Raising a lower bound a few operators at a time: one C–N σ bond and one C–S π bond of thioformamide with its H4–N–C–S dihedral at 60°

Thioformamide (CH₃NS, SMILES NC=S), turned about its N–C bond so that the dihedral H4–N–C–S is 60° (from 0°). Bond lengths in Å: N–C 1.34; C–S 1.63. We keep 4 electrons in 4 localized RHF/def2-SVP orbitals, and freeze the other 28. Filled in the mean field: 1 = σ(N–C), 2 = π(C–S). Empty: 3 = π*(C–S), 4 = σ*(N–C).

Let a_p and b_p remove an up and a down electron from orbital p, and E_pq = a_p†a_q + b_p†b_q. Then H = Σ h_pq E_pq + ½ Σ (pq|rs) (E_pq E_rs − δ_qr E_ps) is defined by these rounded integrals, with h_pq = h_qp and (pq|rs) = (qp|rs) = (rs|pq). Any others are set to zero. That can drop small repulsion integrals, apart from their mean field, which we add to h. With that and the rounding, this H is only a model of the active space. Energies are in millihartree.
h11 = −2430, h22 = −1426, h33 = −1367, h44 = −1166, h12 = −5, h14 = 42, h23 = −212, h24 = 5, h34 = −3
(11|11) = 813, (11|22) = 316, (11|33) = 434, (11|44) = 715, (22|22) = 408, (22|33) = 390, (22|44) = 330, (33|33) = 456, (33|44) = 451, (44|44) = 693
(12|12) = 8, (13|13) = 19, (14|14) = 164, (23|23) = 108, (24|24) = 9, (34|34) = 30
(11|14) = 48, (11|23) = 117, (11|24) = −2, (22|14) = −49, (22|23) = −10, (33|14) = −67, (33|23) = 69, (44|14) = 22, (44|23) = 120, (44|24) = −2
(12|13) = 11, (12|24) = −8, (12|34) = −14, (13|24) = −12, (13|34) = −19, (14|23) = −32, (24|34) = 15

E₀ is the lowest energy of this finite-basis H for 4 electrons with total spin 0. ⟨H⟩ is linear in the moments γ_pq = ⟨E_pq⟩ and Γ(pq|rs) = ⟨E_pq E_rs⟩ − δ_qr γ_ps, the spin-free one- and two-electron reduced density matrices (RDMs). As H is real, we can take the state to be real, with γ_pq = γ_qp and Γ(pq|rs) = Γ(rs|pq) = Γ(qp|sr). Minimizing ⟨H⟩ over all values of the moments that meet a chosen set of necessary conditions is a semidefinite program, and gives a lower bound (the variational 2-RDM method, or bootstrap).

Our operators are the excitations E_pq, the triplet excitations M_pq = √6 b_p†a_q, the singlet pairs S_pq = b_q a_p + b_p a_q, the triplet pairs T_pq = √6 a_q a_p, the hole pairs S† and T†, and c_p = √2 a_p and c†. The square roots only clear fractions. Averaging a state over all directions of its spin leaves γ and Γ unchanged, so we always do so, for trial states too. Then γ and Γ determine the averages of our operators' products. Normal ordering gives
⟨E_pq†E_rs⟩ = δ_pr γ_qs + Γ(qp|rs)
⟨M_pq†M_rs⟩ = 3δ_pr γ_qs − Γ(qp|rs) − 2Γ(qs|rp)
⟨S_pq†S_rs⟩ = Γ(pr|qs) + Γ(ps|qr)
⟨T_pq†T_rs⟩ = Γ(pr|qs) − Γ(ps|qr)
For holes, add 2δ_pq w_rs + 2δ_rs w_pq − δ_ps w_rq − δ_rq w_ps to each Γ(pq|rs), where w = δ − γ.

The N-representability conditions that we impose are:
- Sum rules, two for the number of electrons and one for the total spin: Σ γ_pp = 4, Σ_r Γ(pq|rr) = 3γ_pq and Σ_r Γ(pr|rq) = 0.
- Box bounds: 0 ≤ γ_pp ≤ 2, 0 ≤ Γ(pp|qq) ≤ 4, and any other γ is within ±1 and Γ within ±2.
- ⟨A†A⟩ ≥ 0 for each single operator A above.
- The square O†O has ⟨O†O⟩ ≥ 0 for every real combination O of the operators in a chosen basis, so that their moment matrix ⟨A†B⟩ is positive semidefinite. It has a block for each type of operator, and the constant 1 counts as type E. Complete blocks give the P (S, T), Q (S†, T†) and G (E, M) conditions.

This H is small enough to diagonalize, so we do that first. To make a trial state, we take the main kets of the exact lowest state, and optimize and round their amplitudes. This trial state, which we don't normalize, gives an upper bound. In its kets, pq creates the singlet pair a_p†b_q† + a_q†b_p†, and pp creates a_p†b_p†.
ψ = 200|11 22⟩ − 36|11 33⟩ − 13|22 44⟩ + 7|11 23⟩ − 3|12 34⟩ + 2|33 44⟩
Its energy is U ≈ −5274.393, and its correlation energy, counted from its first ket, is 31. The orbitals hold 1.99, 1.93, 0.07 and 0.01 electrons. By the gap we mean U minus the lower bound, and by a gain or loss a rise or fall of the lower bound. We also solve with complete blocks beforehand, and use that bound and E₀ to judge our progress and decide when to stop.

We start with the operators that act on a single orbital:
Complete blocks: c, c†
Block E: 1, E11, E22, E33, E44
Block M: M11, M22, M33, M44
Block S: S11, S22, S33, S44
Block S†: S11†, S22†, S33†, S44†
The bound is then −7632.

At each step we look for single operators or small groups that would rule out the current minimizer, and shortlist them, mainly by cheap estimates that use ψ. We try each candidate by solving again, and keep the one that raises the bound most per operator. Those that we show or work through are picked afterwards: the winner, and a sample that favours large gains and violations. Choices are made before rounding, and ties or very near ties are broken arbitrarily. Gains, losses and computed bounds follow from the rounded gaps, so a very small gain or loss shows as zero. Moments, matrix entries, weights and other diagnostics are each rounded from unrounded values, so they can disagree in the last digits, or show as zero when small. Numbers are computed in floating point unless they are called proved. Proved bounds are rounded outwards, and the windows between them come from the printed numbers, as do percentages. By the minimizer we mean the optimal moments, taken near their analytic centre if they aren't unique.

The dual solution is a certificate: it writes ⟨H⟩ as the bound plus nonnegative terms, such as weighted squares. A term's slack is its value in ψ, so the slacks add up to the gap and show where the bound, or ψ, falls short. In a tight certificate, an operator's square can therefore have a large weight only if the operator nearly annihilates ψ. A certificate's split into squares isn't unique, so squares that we quote in different places can come from different splits.

Step 1. The gap is 2358. We try 37 candidates, and show 9.
(a) The minimizer has Γ(11|14) = −2 (0.00 in ψ; coefficient 96 in ⟨H⟩, counting every term with this moment) and Γ(12|34) = 2 (0.01 in ψ; coefficient −28 in ⟨H⟩). For A = M11, B = M14 and C = M23,
⟨A†A⟩ = 3γ11 − 3Γ(11|11) = 0
⟨A†B⟩ = 3γ14 − 3Γ(11|14) = 6, ⟨B†B⟩ = 3γ44 − 2Γ(11|44) − Γ(14|41) = 0.03
⟨A†C⟩ = −Γ(11|23) − 2Γ(12|31) = 6, ⟨B†C⟩ = −2Γ(12|34) − Γ(14|32) = −6, ⟨C†C⟩ = 3γ33 − 2Γ(22|33) − Γ(23|32) = 0.17
So O = A − B − C has ⟨O†O⟩ = −36, against 0.2 in ψ.
Adding M14 and M23 would constrain Γ(22|23), Γ(14|33), Γ(23|44), Γ(11|23) and 10 more, whose box-bound terms have slack 324 + 212 + 197 + 196 + 921 = 1850. They gain 1694, and separately they gain 801 and 809.
(b) The minimizer has Γ(12|31) = −2 (−0.06 in ψ; coefficient 22 in ⟨H⟩), Γ(11|23) = −2 (0.11 in ψ; coefficient 234 in ⟨H⟩), γ11 = 1.99, γ33 = 0.06, Γ(11|11) = 1.99, Γ(22|33) = 0.00 and Γ(23|32) = 0.00. For O = M11 − M23,
⟨O†O⟩ = [3γ11 − 3Γ(11|11)] + [3γ33 − 2Γ(22|33) − Γ(23|32)] + 2[Γ(11|23) + 2Γ(12|31)] = 0.00 + 0.18 − 12.00 = −11.82, against 0.2 in ψ.
Adding M23 would constrain Γ(22|23), Γ(23|44), Γ(11|23), Γ(24|43) and 2 more, whose box-bound terms have slack 324 + 197 + 196 + 47 + 50 = 814. It gains 809.
Gains from other candidates: E23 → 766; E41 → 712; M14 → 801; M14, M23 and M41 → 1754; M23 and M41 → 1614; S14† → 805; S23† → 836.
We keep M14 and M23. Since M23 takes an electron from the nearly empty π*(C–S), it nearly annihilates ψ, and its square averages to only 0.19 there. The new certificate has M23 in the square of M22 + 0.43 M33 + 0.27 M23 + 0.15 M14 + …, with weight 169, and its cross terms with M23 supply all of the coefficient −28 of Γ(12|34) in ⟨H⟩.

Step 2. The gap is 664. We try 37 candidates.
The off-diagonal moments that lower the minimizer's energy most, relative to ψ, are Γ(23|44) = −2 (0.00 in ψ; coefficient 240 in ⟨H⟩), Γ(14|33) = 2 (0.00 in ψ; coefficient −134 in ⟨H⟩), Γ(14|32) = 2 (−0.01 in ψ; coefficient −64 in ⟨H⟩) and Γ(14|23) = 2 (0.03 in ψ; coefficient −64 in ⟨H⟩).
As a check, we then solve for each operator not yet in block E, with these gains: E12 → 0; E13 → 0; E14 → 49; E21 → 0; E23 → 5; E24 → 16; E31 → 0; E32 → 4; E34 → 0; E41 → 35; E42 → 15; E43 → 0.
And for each not yet in block M: M12 → 3; M13 → 0; M21 → 0; M24 → 8; M31 → 0; M32 → 68; M34 → 0; M41 → 60; M42 → 8; M43 → 4.
And for each not yet in block S: S12 → 0; S13 → 0; S14 → 108; S23 → 103; S24 → 8; S34 → 0.
And for each not yet in block S†: S12† → 0; S13† → 0; S14† → 107; S23† → 105; S24† → 8; S34† → 0.
The best of these is also the best of our candidates. We keep S14, which takes a singlet pair from σ(N–C) and σ*(N–C). Since S14 takes an electron from the nearly empty σ*(N–C), it nearly annihilates ψ, and its square averages to only 0.0004 there. The new certificate has S14 in the square of S14 − 0.04 S33 + …, with weight 225, and its cross terms with S14 supply all of the coefficient −38 of Γ(13|43) in ⟨H⟩.

Step 3. The gap is 556. We try 37 candidates, and show 12.
Slack in each block or other part of the certificate, leaving out any that rounds to zero: box bounds 552, M 2, S† 1, c 1.
(a) The minimizer has Γ(14|32) = 2 (−0.01 in ψ; coefficient −64 in ⟨H⟩), Γ(12|34) = −0.99 (0.01 in ψ; coefficient −28 in ⟨H⟩), Γ(11|33) = 0.14, Γ(13|31) = −0.07, Γ(22|44) = 0.00 and Γ(24|42) = 0.00. For O = T13 + T24,
⟨O†O⟩ = [Γ(11|33) − Γ(13|31)] + [Γ(22|44) − Γ(24|42)] + 2[Γ(12|34) − Γ(14|32)] = 0.21 + 0.00 − 5.98 = −5.77, against 0.26 in ψ.
Adding T13 and T24 would constrain Γ(14|32), whose box-bound term has slack 100. They gain 96.
(b) The minimizer has Γ(12|43) = 2 (0.00 in ψ; coefficient −28 in ⟨H⟩), Γ(13|42) = 2 (0.00 in ψ; coefficient −24 in ⟨H⟩), Γ(11|44) = 0.00, Γ(14|41) = 0.00, Γ(22|33) = 0.01 and Γ(23|32) = 0.00. For O = S14 − S23,
⟨O†O⟩ = [Γ(11|44) + Γ(14|41)] + [Γ(22|33) + Γ(23|32)] − 2[Γ(12|43) + Γ(13|42)] = 0.00 + 0.01 − 8.00 = −7.99, against 0.01 in ψ.
Adding S23 would constrain Γ(24|34), Γ(12|43), Γ(13|42) and Γ(12|13), whose box-bound terms have slack 60 + 56 + 48 + 44 = 208. It gains 199.
Gains from other candidates: E14 → 49; E41 → 35; E42 → 15; M12 → 3; M24 → 8; M32 → 68; M41 → 60; S12 → 0; S24 → 8; S23† → 105.
We keep S23, which takes a singlet pair from π(C–S) and π*(C–S).

Step 4. The gap is 357. We try 36 candidates.
Slack by part: box bounds 352, M 3, S 1, S† 1.
Terms with most slack, taking at most one from each block: 64(2 − Γ(14|23)) has 126; 50(2 − Γ(14|32)) has 100.
As a check, we then solve for each operator not yet in block E, with these gains: E12 → 0; E13 → 0; E14 → 50; E21 → 0; E23 → 4; E24 → 16; E31 → 0; E32 → 4; E34 → 0; E41 → 35; E42 → 15; E43 → 0.
And for each not yet in block M: M12 → 4; M13 → 0; M21 → 0; M24 → 8; M31 → 0; M32 → 69; M34 → 0; M41 → 61; M42 → 8; M43 → 4.
And for each not yet in block S: S12 → 0; S13 → 0; S24 → 8; S34 → 0.
And for each not yet in block S†: S12† → 0; S13† → 0; S14† → 1; S23† → 3; S24† → 8; S34† → 0.
The best of these is also the best of our candidates. We keep M32, which moves an electron from π(C–S) to π*(C–S) and flips its spin. To see why M23 and M32 go together, note that M23|11 33⟩ = −M32|11 22⟩. These kets have amplitudes −36 and 200 in ψ, so they cancel in M23 − 0.18 M32. Its square averages to 0.0014 in ψ, against 0.19 for M23 alone. The new certificate has M32 in the square of M23 + 0.87 M33 + 0.61 M22 − 0.44 M14 − 0.23 M32 + …, with weight 59, and its cross terms with M32 supply all of the coefficient −24 of Γ(13|24) in ⟨H⟩.

Step 5. The gap is 288.2. We try 38 candidates, and show 9.
(a) The minimizer has Γ(24|33) = −2 (0.00 in ψ; coefficient 0 in ⟨H⟩). For A = M34 and B = M32,
⟨A†A⟩ = 3γ44 − 2Γ(33|44) − Γ(34|43) = 0.00
⟨A†B⟩ = 3γ24 − Γ(23|34) − 2Γ(24|33) = 4, ⟨B†B⟩ = 3γ22 − 2Γ(22|33) − Γ(23|32) = 5.78
So O = A − 0.5B has ⟨O†O⟩ = −2.6, against 1.5 in ψ.
Adding M34 would constrain Γ(24|33), whose box-bound term has slack 7. It gains 2.5.
(b) The minimizer has Γ(14|32) = 2 (−0.01 in ψ; coefficient −64 in ⟨H⟩) and Γ(14|33) = 2 (0.00 in ψ; coefficient −134 in ⟨H⟩). For A = T13, B = T24 and C = T34,
⟨A†A⟩ = Γ(11|33) − Γ(13|31) = 0.17
⟨A†B⟩ = Γ(12|34) − Γ(14|32) = −2.95, ⟨B†B⟩ = Γ(22|44) − Γ(24|42) = 0.00
⟨A†C⟩ = Γ(13|34) − Γ(14|33) = −2.99, ⟨B†C⟩ = Γ(23|44) − Γ(24|43) = −2.83, ⟨C†C⟩ = Γ(33|44) − Γ(34|43) = 0.04
So O = A + B + C has ⟨O†O⟩ = −17, against 0.3 in ψ.
Adding T13, T24 and T34 would constrain Γ(14|32) and Γ(14|33), whose box-bound terms have slack 100 + 38 = 138. They gain 147.7.
(c) The minimizer has Γ(24|44) = 2 (0.00 in ψ; coefficient −4 in ⟨H⟩), γ44 = 0.01, Γ(22|44) = 0.00, Γ(24|42) = 0.00 and Γ(44|44) = 0.01. For O = M24 + M44,
⟨O†O⟩ = [3γ44 − 2Γ(22|44) − Γ(24|42)] + [3γ44 − 3Γ(44|44)] − 6Γ(24|44) = 0.03 + 0.00 − 12.00 = −11.97, against less than 0.1 in ψ.
Adding M24 would constrain Γ(22|24), Γ(24|33), Γ(11|24) and Γ(24|44), whose box-bound terms have slack 7 + 7 + 1 + 1 = 16. It gains 7.8. The new minimizer satisfies this square mainly by moving Γ(24|44) from 2 to 0.00.
Gains from other candidates: E14 → 48.9; E42 → 15.1; M42 → 7.7; T12† and T34† → 68.5; T13† and T24† → 94.6; T13†, T24† and T34† → 139.5.
We keep T13, T24 and T34.

Step 6. The gap is 140.5. We try 35 candidates, and show 10.
Slack by part: box bounds 127, M 7, S 2, S† 1, T 4.
(a) The minimizer has Γ(14|23) = 2 (0.03 in ψ; coefficient −64 in ⟨H⟩), Γ(13|24) = −0.71 (0.03 in ψ; coefficient −24 in ⟨H⟩), Γ(11|22) = 3.78, Γ(12|21) = −1.89, Γ(33|44) = 0.01 and Γ(34|43) = 0.00. For O = T34 + 0.4 T12,
⟨O†O⟩ = [Γ(33|44) − Γ(34|43)] + 0.16[Γ(11|22) − Γ(12|21)] + 0.8[Γ(13|24) − Γ(14|23)] = 0.01 + 0.91 − 2.17 = −1.25, against 0.92 in ψ.
Adding T12 would constrain Γ(14|23), whose box-bound term has slack 102. It gains 70.7.
(b) The minimizer has Γ(24|44) = 2 (0.00 in ψ; coefficient −4 in ⟨H⟩), γ44 = 0.02, Γ(22|44) = 0.03, Γ(24|42) = −0.02 and Γ(44|44) = 0.02. For O = M24 + M44,
⟨O†O⟩ = [3γ44 − 2Γ(22|44) − Γ(24|42)] + [3γ44 − 3Γ(44|44)] − 6Γ(24|44) = 0.02 + 0.00 − 12.00 = −11.98, against less than 0.1 in ψ.
Adding M24 would constrain Γ(22|24), Γ(24|33), Γ(11|24) and Γ(24|44), whose box-bound terms have slack 7 + 7 + 1 + 1 = 16. It gains 7.9.
(c) The minimizer has Γ(22|24) = −2 (0.00 in ψ; coefficient 0 in ⟨H⟩), γ22 = 1.91, γ24 = 0 and Γ(22|22) = 1.90. For O = S22† + S24†,
⟨O†O⟩ = [4 − 4γ22 + 2Γ(22|22)] + [2 − γ22 − γ44 + Γ(22|44) + Γ(24|42)] + 2[2Γ(22|24) − 2γ24] = 0.16 + 0.08 − 8.00 = −7.76, against 0.19 in ψ.
Adding S24† would constrain Γ(22|24) and Γ(24|44), whose box-bound terms have slack 7 + 1 = 8. It gains 7.6.
Gains from other candidates: E24 → 15.9; M34 → 2.4; M42 → 7.7; M43 → 3.3; S12 → 0.0; T23 → 0.0; T12† and T34† → 69.0.
We keep T12, which takes a triplet pair from σ(N–C) and π(C–S). The new certificate has T12 in the square of T34 + 0.15 T12 − 0.08 T24 + 0.05 T13, with weight 115, and its cross terms with T12 supply −35 of the coefficient −64 of Γ(14|23) in ⟨H⟩.

Step 7. The gap is 69.8. We try 34 candidates, and show 14.
Slack by part: box bounds 24, M 17, S 4, S† 5, T 20.
Terms with most slack: the square of M14 + 0.23 M33 + 0.21 M22 + 0.16 M32 + … with weight 115 has 16; the square of T34 + 0.15 T12 − 0.05 T24 + 0.05 T13 with weight 115 has 16; 4.0(2 − Γ(12|43)) has 8.
(a) The minimizer has Γ(14|23) = 0.88 (0.03 in ψ; coefficient −64 in ⟨H⟩). For A = M14, B = M23, C = M32 and D = M41,
⟨A†A⟩ = 3γ44 − 2Γ(11|44) − Γ(14|41) = 0.14
⟨A†B⟩ = −2Γ(12|34) − Γ(14|32) = −0.18, ⟨B†B⟩ = 3γ33 − 2Γ(22|33) − Γ(23|32) = 0.24
⟨A†C⟩ = −2Γ(13|24) − Γ(14|23) = −0.88, ⟨B†C⟩ = −3Γ(23|23) = 1.17, ⟨C†C⟩ = 3γ22 − 2Γ(22|33) − Γ(23|32) = 5.72
⟨A†D⟩ = −3Γ(14|14) = 0.89, ⟨B†D⟩ = −2Γ(13|24) − Γ(14|23) = −0.88, ⟨C†D⟩ = −2Γ(12|34) − Γ(14|32) = −0.18, ⟨D†D⟩ = 3γ11 − 2Γ(11|44) − Γ(14|41) = 5.86
So O = A − B + 0.3C − 0.3D has ⟨O†O⟩ = −0.48, against 0.36 in ψ.
Adding M41 gains 19.3.
(b) The minimizer has Γ(24|44) = 2 (0.00 in ψ; coefficient −4 in ⟨H⟩), γ22 = 1.91, γ24 = 0, γ44 = 0.05, Γ(22|44) = 0.00, Γ(24|42) = 0.00 and Γ(44|44) = 0.05. For O = M44 + 0.6 M42,
⟨O†O⟩ = [3γ44 − 3Γ(44|44)] + 0.36[3γ22 − 2Γ(22|44) − Γ(24|42)] + 1.2[3γ24 − 3Γ(24|44)] = 0.00 + 2.06 − 7.20 = −5.14, against 2.1 in ψ.
Adding M42 gains 7.7.
Gains from other candidates: E24 → 15.8; E34 → 0.1; E42 → 14.7; M13 → 0.0; M24 → 7.7; M34 → 3.0; S13 → 0.0; S34 → 0.0; S13† → 0.0; S24† → 7.6; T14 and T23 → 8.9; T14† and T23† → 8.0.
We keep M41, which moves an electron from σ(N–C) to σ*(N–C) and flips its spin. Note that M14|22 44⟩ = −M41|11 22⟩. These kets have amplitudes −13 and 200 in ψ, so they cancel in M14 − 0.065 M41. Its square averages to 0.0014 in ψ, against 0.026 for M14 alone. The new certificate has M41 in the square of M14 − 0.14 M23 − 0.11 M41 + 0.09 M32 + …, with weight 209, and its cross terms with M41 supply 143 of the coefficient 164 of Γ(14|14) in ⟨H⟩.

In tables, O combines the new operators, and perhaps some already in the basis, so that its square has a negative average at the minimizer.

Step 8. The gap is 50.5. We try 34 candidates, and show 6.
add | O | ⟨O†O⟩ | in ψ | gain
E24 | E24 − E44 | −3.9 | 0.02 | 15.8
M24 | M24 + M44 | −12 | <0.1 | 7.8
M42 | M44 + 0.6 M42 | −5.1 | 2.1 | 7.5
S24† | S22† + S24† | −7.8 | 0.19 | 7.6
T14, T23 | T14 − T23 | −8.0 | <0.01 | 8.7
T23 | T23 − T34 | −3.9 | <0.01 | 0.0
We keep E24, which moves an electron from σ*(N–C) to π(C–S).

If a square averages to −v at the minimizer, forcing it up to zero should raise the bound by about kv²/2, where k is its stiffness. A new operator often gains more than that, since it allows other squares too. One extra solve gives the stiffness of every square: 1/k = gᵀ(∇²Φ)⁻¹g, where g is the gradient of that average with respect to the independent moments, and Φ = −μ Σ log det is the interior-point solver's barrier, summed over the blocks and scalar inequalities, at the central path's point with μ = gap/200. These estimates can be a poor guide, so we leave them out at steps where box bounds account for much of the gap.

Step 9. The gap is 34.7. We try 36 candidates, and show 7.
Terms with most slack: the square of T34 + 0.12 T12 − 0.05 T24 + 0.04 T13 with weight 143 has 13; 4.0(2 − Γ(12|43)) has 8; the square of M14 − 0.17 M23 − 0.12 M41 + 0.1 M32 + … with weight 202 has 6.
(a) The minimizer has Γ(12|43) = 2 (0.00 in ψ; coefficient −28 in ⟨H⟩) and Γ(13|42) = −2.00 (0.00 in ψ; coefficient −24 in ⟨H⟩). For A = T14† and B = T23†,
⟨A†A⟩ = 6 − 3γ11 − 3γ44 + Γ(11|44) − Γ(14|41) = 0.00
⟨A†B⟩ = Γ(12|43) − Γ(13|42) = 4.00, ⟨B†B⟩ = 6 − 3γ22 − 3γ33 + Γ(22|33) − Γ(23|32) = 0.00
So O = A − B has ⟨O†O⟩ = −8.0, against less than 0.01 in ψ.
Adding T14† and T23† would give the enlarged matrix the lowest eigenvalue −4.0, whose eigenvector's square has stiffness 12, which suggests a gain of 96, except that a gain can't exceed the gap. They gain 8.0.
(b) The minimizer has Γ(13|42) = −2.00 (0.00 in ψ; coefficient −24 in ⟨H⟩), γ33 = 0.08, γ44 = 0.03, Γ(13|31) = −0.05 and Γ(24|42) = 0.00. For O = E13 + E24,
⟨O†O⟩ = [γ33 + Γ(13|31)] + [γ44 + Γ(24|42)] + 2Γ(13|42) = 0.03 + 0.03 − 4.00 = −3.94, against less than 0.01 in ψ.
Adding E13 would give eigenvalue −2.0 and stiffness 38, so we expect 76, except that a gain can't exceed the gap. It gains 8.0.
Gains from other candidates: E12 and E34 → 8.1; M13 and M24 → 7.7; M24 → 0.0; T14 and T23 → 8.8; T23 → 0.0.
We keep E13, which moves an electron from π*(C–S) to σ(N–C). The new certificate has E13 in the square of E24 + 0.76 E13 + 0.12, with weight 2.6.

Step 10. The gap is 26.74. We try 35 candidates, and show 12.
Slack by part: single operators 0.1, M 6.7, S 1.3, S† 0.8, T 17.3, c 0.2, c† 0.3.
(a) The minimizer has γ34 = 0.039 (0.00 in ψ; coefficient −6 in ⟨H⟩), Γ(13|33) = 0.063 (0.00 in ψ; coefficient 0 in ⟨H⟩), Γ(34|43) = −0.029 (0.001 in ψ; coefficient 30 in ⟨H⟩), γ33 = 0.084, γ44 = 0.031, Γ(13|31) = −0.05, Γ(13|43) = −0.001, Γ(33|33) = 0.08 and Γ(33|34) = 0.019. For O = E34 + 0.6 E13 − 0.5 E33,
⟨O†O⟩ = [γ44 + Γ(34|43)] + 0.36[γ33 + Γ(13|31)] + 0.25[γ33 + Γ(33|33)] + 1.2Γ(13|43) − [γ34 + Γ(33|34)] − 0.6Γ(13|33) = 0.002 + 0.012 + 0.041 − 0.001 − 0.058 − 0.038 = −0.042, against 0.042 in ψ.
Adding E34 would give eigenvalue −0.033 and stiffness 0.12, so we expect less than 0.01. It gains 0.02.
(b) The minimizer has Γ(14|23) = 0.59 (0.03 in ψ; coefficient −64 in ⟨H⟩), γ22 = 1.92, Γ(14|41) = 0.00 and Γ(23|32) = 0.00. For O = E14 − 0.3 E32,
⟨O†O⟩ = [γ44 + Γ(14|41)] + 0.09[γ22 + Γ(23|32)] − 0.6Γ(14|23) = 0.031 + 0.173 − 0.354 = −0.150, against 0.17 in ψ.
Adding E14 and E32 would give eigenvalue −0.15 and stiffness 1.0, so we expect 0.01. They gain 13.05, and separately they gain 0.00 and 0.00.
(c) The minimizer has Γ(11|33) = 0.11. For O = M33 + 0.8 M13,
⟨O†O⟩ = [3γ33 − 3Γ(33|33)] + 0.64[3γ33 − 2Γ(11|33) − Γ(13|31)] − 4.8Γ(13|33) = 0.01 + 0.05 − 0.30 = −0.24, against 0.011 in ψ.
Adding M13 would give eigenvalue −0.20 and stiffness 0.10, so we expect less than 0.01. It gains 0.00. The new minimizer satisfies this square mainly by moving Γ(13|33) from 0.063 to 0.010.
Gains from other candidates: E14, E23 and E32 → 18.94; E42 → 0.16; E43 → 0.00; M12 → 0.00; M13 and M42 → 6.89; M24 → 0.00; M43 → 0.00; S23† → 0.12; T14† and T23† → 0.06.
We keep E14 and E32.

Step 11. The gap is 13.69. We try 34 candidates.
Slack by part: E 5.6, M 2.6, S 1.1, S† 0.5, T 3.4, c 0.2, c† 0.3.
Terms with most slack: the square of E14 − 0.1 E32 + 0.07 E22 − 0.13 + … with weight 242 has 5.5; the square of T24 + 0.47 T13 + 0.03 T34 + … with weight 35 has 3.1; the square of M14 − 0.2 M23 − 0.1 M41 + 0.08 M32 + … with weight 196 has 2.2.
Off the diagonal, the energy is lowered most by Γ(14|23) = 0.19 (0.03 in ψ; coefficient −64 in ⟨H⟩), Γ(14|14) = −0.19 (−0.13 in ψ; coefficient 164 in ⟨H⟩) and Γ(14|32) = 0.10 (−0.01 in ψ; coefficient −64 in ⟨H⟩).
As a check, we then solve for each operator not yet in block E, with these gains: E12 → 0.06; E21 → 0.10; E23 → 5.89; E31 → 0.01; E34 → 0.00; E41 → 5.69; E42 → 0.09; E43 → 0.01.
And for each not yet in block M: M12 → 0.00; M13 → 0.00; M21 → 0.00; M24 → 0.01; M31 → 0.00; M34 → 0.00; M42 → 0.01; M43 → 0.00.
And for each not yet in block S†: S12† → 0.00; S13† → 0.00; S14† → 0.13; S23† → 0.31; S24† → 0.00; S34† → 0.00.
The same check in blocks S and T gives only gains that round to zero.
The best of these is also the best of our candidates. We keep E23, which moves an electron from π*(C–S) to π(C–S).

Step 12. The gap is 7.80. We try 32 candidates, and show 13.
Terms with most slack: the square of E14 − 0.16 E33 − 0.11 E23 + 0.23 + … with weight 245 has 4.7.
(a) The minimizer has Γ(11|24) = −0.168 (0.00 in ψ; coefficient −4 in ⟨H⟩), γ11 = 1.984, γ44 = 0.016, Γ(11|11) = 1.984, Γ(12|41) = 0.040, Γ(22|44) = 0.017 and Γ(24|42) = −0.01. For O = M11 − 0.9 M24,
⟨O†O⟩ = [3γ11 − 3Γ(11|11)] + 0.81[3γ44 − 2Γ(22|44) − Γ(24|42)] + 1.8[Γ(11|24) + 2Γ(12|41)] = 0.000 + 0.019 − 0.158 = −0.139, against 0.004 in ψ.
Adding M24 would give eigenvalue −0.16 and stiffness 0.0068, so we expect less than 0.01. It gains 0.00. The new minimizer satisfies this square mainly by moving Γ(12|41) from 0.040 to 0.084.
(b) The minimizer has Γ(14|23) = 0.17 (0.03 in ψ; coefficient −64 in ⟨H⟩). For A = E14, B = E23, C = E32 and D = E41,
⟨A†A⟩ = γ44 + Γ(14|41) = 0.015
⟨A†B⟩ = Γ(14|32) = −0.030, ⟨B†B⟩ = γ33 + Γ(23|32) = 0.066
⟨A†C⟩ = Γ(14|23) = 0.170, ⟨B†C⟩ = Γ(23|23) = −0.336, ⟨C†C⟩ = γ22 + Γ(23|32) = 1.94
⟨A†D⟩ = Γ(14|14) = −0.17, ⟨B†D⟩ = Γ(14|23) = 0.17, ⟨C†D⟩ = Γ(14|32) = −0.03, ⟨D†D⟩ = γ11 + Γ(14|41) = 1.98
So O = A − 0.7B − 0.2C + 0.1D has ⟨O†O⟩ = −0.032, against 0.011 in ψ.
Adding E41 would give eigenvalue −0.026 and stiffness 56, so we expect 0.02. It gains 4.58.
(c) The minimizer has γ44 = 0.016 (0.009 in ψ) and Γ(12|43) = 0.004 (0.000 in ψ; coefficient −28 in ⟨H⟩). For A = T14† and B = T23†,
⟨A†A⟩ = 6 − 3γ11 − 3γ44 + Γ(11|44) − Γ(14|41) = 0.001
⟨A†B⟩ = Γ(12|43) − Γ(13|42) = 0.0068, ⟨B†B⟩ = 6 − 3γ22 − 3γ33 + Γ(22|33) − Γ(23|32) = 0.001
So O = A − B has ⟨O†O⟩ = −0.012, against 0.0026 in ψ.
Adding T14† and T23† would give eigenvalue −0.0062 and stiffness 400, so we expect 0.01. They gain 0.01.
Gains from other candidates: E12 → 0.11; E21 → 0.04; M12 → 0.00; M13 → 0.00; M42 → 0.04; M43 → 0.00; S13 → 0.00; S24 → 0.00; S23† → 0.22; T23 → 0.00.
We keep E41, which moves an electron from σ(N–C) to σ*(N–C). Note that E14|22 44⟩ = E41|11 22⟩. These kets have amplitudes −13 and 200 in ψ, so they cancel in E14 + 0.065 E41. Its square averages to 0.00046 in ψ, against 0.0087 for E14 alone. The new certificate has E41 in the square of E14 + 0.07 E41 − 0.06 E23 − 0.05 E32 + …, with weight 514, and its cross terms with E41 supply 71 of the coefficient 164 of Γ(14|14) in ⟨H⟩.

Step 13. The gap is 3.22. We try 30 candidates, and show 10.
Terms with most slack: the square of S23 + 0.64 S33 − 0.14 S14 + 0.08 S22 + … with weight 145 has 0.8; the square of E14 + 0.07 E41 − 0.07 E33 + 0.1 + … with weight 517 has 0.6.
(a) The minimizer has Γ(33|34) = 0.023 (0.000 in ψ; coefficient 0 in ⟨H⟩). For A = M33, B = M43 and C = M32,
⟨A†A⟩ = 3γ33 − 3Γ(33|33) = 0.009
⟨A†B⟩ = −3Γ(33|34) = −0.070, ⟨B†B⟩ = 3γ33 − 2Γ(33|44) − Γ(34|43) = 0.18
⟨A†C⟩ = 3γ23 − 3Γ(23|33) = 0.21, ⟨B†C⟩ = −3Γ(23|43) = 0, ⟨C†C⟩ = 3γ22 − 2Γ(22|33) − Γ(23|32) = 5.79
So O = A + 0.3B − 0.04C has ⟨O†O⟩ = −0.024, against 0.020 in ψ.
Adding M43 would give eigenvalue −0.035 and stiffness 0.0067, so we expect less than 0.01. It gains 0.00.
(b) The minimizer has γ12 = 0.027 (0.000 in ψ; coefficient −10 in ⟨H⟩) and Γ(12|44) = 0.04 (0.00 in ψ; coefficient 0 in ⟨H⟩). For A = M22, B = M44 and C = M21,
⟨A†A⟩ = 3γ22 − 3Γ(22|22) = 0.013
⟨A†B⟩ = −Γ(22|44) − 2Γ(24|42) = 0.000, ⟨B†B⟩ = 3γ44 − 3Γ(44|44) = 0.00
⟨A†C⟩ = 3γ12 − 3Γ(12|22) = 0.083, ⟨B†C⟩ = −Γ(12|44) − 2Γ(14|42) = −0.041, ⟨C†C⟩ = 3γ11 − 2Γ(11|22) − Γ(12|21) = 0.18
So O = A − 0.7B − 0.5C has ⟨O†O⟩ = −0.054, against 0.059 in ψ.
Adding M21 would give eigenvalue −0.050 and stiffness 0.0050, so we expect less than 0.01. It gains 0.00. The new minimizer satisfies this square mainly by moving Γ(12|22) from −0.001 to 0.013.
(c) The minimizer has γ12 = 0.027 (0.000 in ψ; coefficient −10 in ⟨H⟩), γ11 = 1.988, γ22 = 1.933, Γ(11|11) = 1.987, Γ(11|12) = −0.001, Γ(11|22) = 3.857 and Γ(12|21) = −1.93. For O = M11 − 0.9 M12,
⟨O†O⟩ = [3γ11 − 3Γ(11|11)] + 0.81[3γ22 − 2Γ(11|22) − Γ(12|21)] − 1.8[3γ12 − 3Γ(11|12)] = 0.003 + 0.012 − 0.151 = −0.136, against 0.022 in ψ.
Adding M12 would give eigenvalue −0.10 and stiffness 0.0035, so we expect less than 0.01. It gains 0.01. The new minimizer satisfies this square mainly by moving Γ(11|12) from −0.001 to 0.027.
Gains from other candidates: E12 → 0.17; E42 → 0.07; E43 → 0.01; M24 → 0.00; M42 → 0.04; S23† → 0.19; T14† and T23† → 0.01.
We keep S23†, which puts a singlet pair into π(C–S) and π*(C–S).

Steps 14 to 17, showing only what we keep:
step | gap | add | O | ⟨O†O⟩ | in ψ | gain
14 | 3.03 | E12 | E12 + 0.9 E14 | −0.058 | 0.017 | 0.09
15 | 2.939 | E43 | E12 − 0.5 E43 | −0.014 | 0.012 | 0.416
16 | 2.523 | E21 | E43 − 0.8 E33 + 0.4 E21 + 0.4 E44 | −0.011 | 0.16 | 0.417
17 | 2.106 | E34 | E34 + 0.6 E44 − 0.4 E33 | −0.063 | 0.036 | 0.318

With 21 operators added, the bound is −5276.181 and the gap is 1.788. We stop here, because little is left to gain in this way.

To judge what completing one block would gain, we can add up kv²/2 over the negative eigenvectors that it would have at the last minimizer:
block | lowest eigenvalue | Σ kv²/2 | gain
E | −0.0042 | 0.056 | 0.132
M | −0.046 | 0.024 | 0.063
S | −0.020 | 0.011 | 0.118
S† | −0.026 | 0.024 | 0.105
T | −0.0026 | 0.031 | 0.067
T† | −0.0026 | 0.031 | 0.067
Completing every block, which gives all of P, Q and G, would leave a gap of 1.455. Adding the T1 and T2 conditions as well, ⟨O†O + OO†⟩ ≥ 0 for every cubic O, would leave 0.343.

To see which of the first 16 choices still matter, we take each out of the final basis in turn:
operators | gain when added | loss if removed now
M14, M23 | 1694 | 12.70
S14 | 108 | 0.610
S23 | 199 | 0.572
M32 | 69 | 6.43
T13, T24, T34 | 147.7 | 0.000
T12 | 70.7 | 0.000
M41 | 19.3 | 1.85
E24 | 15.8 | 16.31
E13 | 8.0 | 0.384
E14, E32 | 13.05 | 20.81
E23 | 5.89 | 5.32
E41 | 4.58 | 4.75
S23† | 0.19 | 0.045
E12 | 0.09 | 0.363
E43 | 0.416 | 0.263
E21 | 0.417 | 0.321

Call an orbital full if it holds over 1.5 electrons in ψ, empty if under 0.5, and otherwise half-full. This is what the bound loses when a whole class of operators is taken out of the basis, leaving aside the constant and any linear operators:
block | takes electrons from | puts them into | operators | loss
E | full | full | 4 | 9.55
E | empty | full | 4 | 38.3
E | full | empty | 2 | 21.58
E | empty | empty | 4 | 9.41
M | full | full | 2 | 0.028
M | empty | full | 2 | 12.70
M | full | empty | 2 | 12.18
M | empty | empty | 2 | 0.126
S | full, full | – | 2 | 0.844
S | empty, full | – | 2 | 0.634
S | empty, empty | – | 2 | 0.887
S† | – | full, full | 2 | 0.490
S† | – | empty, full | 1 | 0.045
S† | – | empty, empty | 2 | 0.486
T | full, full | – | 1 | 0.000
T | empty, full | – | 2 | 0.000
T | empty, empty | – | 1 | 0.000

The sum-of-squares certificate for the conditions that we chose, rounded to rational numbers and verified in exact arithmetic, proves E₀ ≥ −5276.182. These are some of its main squares:
weight | operator | slack
604 | E14 + 0.07 E41 − 0.06 E23 − 0.04 E32 + … | 0.18
325 | E22 + 0.98 E33 − 0.22 E23 − 1.99 + … | 0.01
157 | M14 + 0.26 M33 + 0.23 M22 − 0.07 M41 + … | 0.16
73 | E23 + 0.18 E32 + 0.07 E33 − 0.05 + … | 0.02
50 | S33 + 0.64 S23 − 0.48 S14 + 0.22 S44 + … | 0.13
35 | M23 + 0.41 M22 − 0.17 M32 − 0.06 M44 + … | 0.04
The sum E22 + E33 counts the electrons in π(C–S) and π*(C–S) together, and that number fluctuates much less than its parts: its variance is 0 in ψ, against 0.12 for E22 alone.

With the trial state, we have proved −5276.182 ≤ E₀ ≤ −5274.393, a window of 1.789, or 5.8% of ψ's correlation energy. Our earlier diagonalization gave E₀ ≈ −5274.737, so the lower bound is off by 1.445 and the upper by 0.344.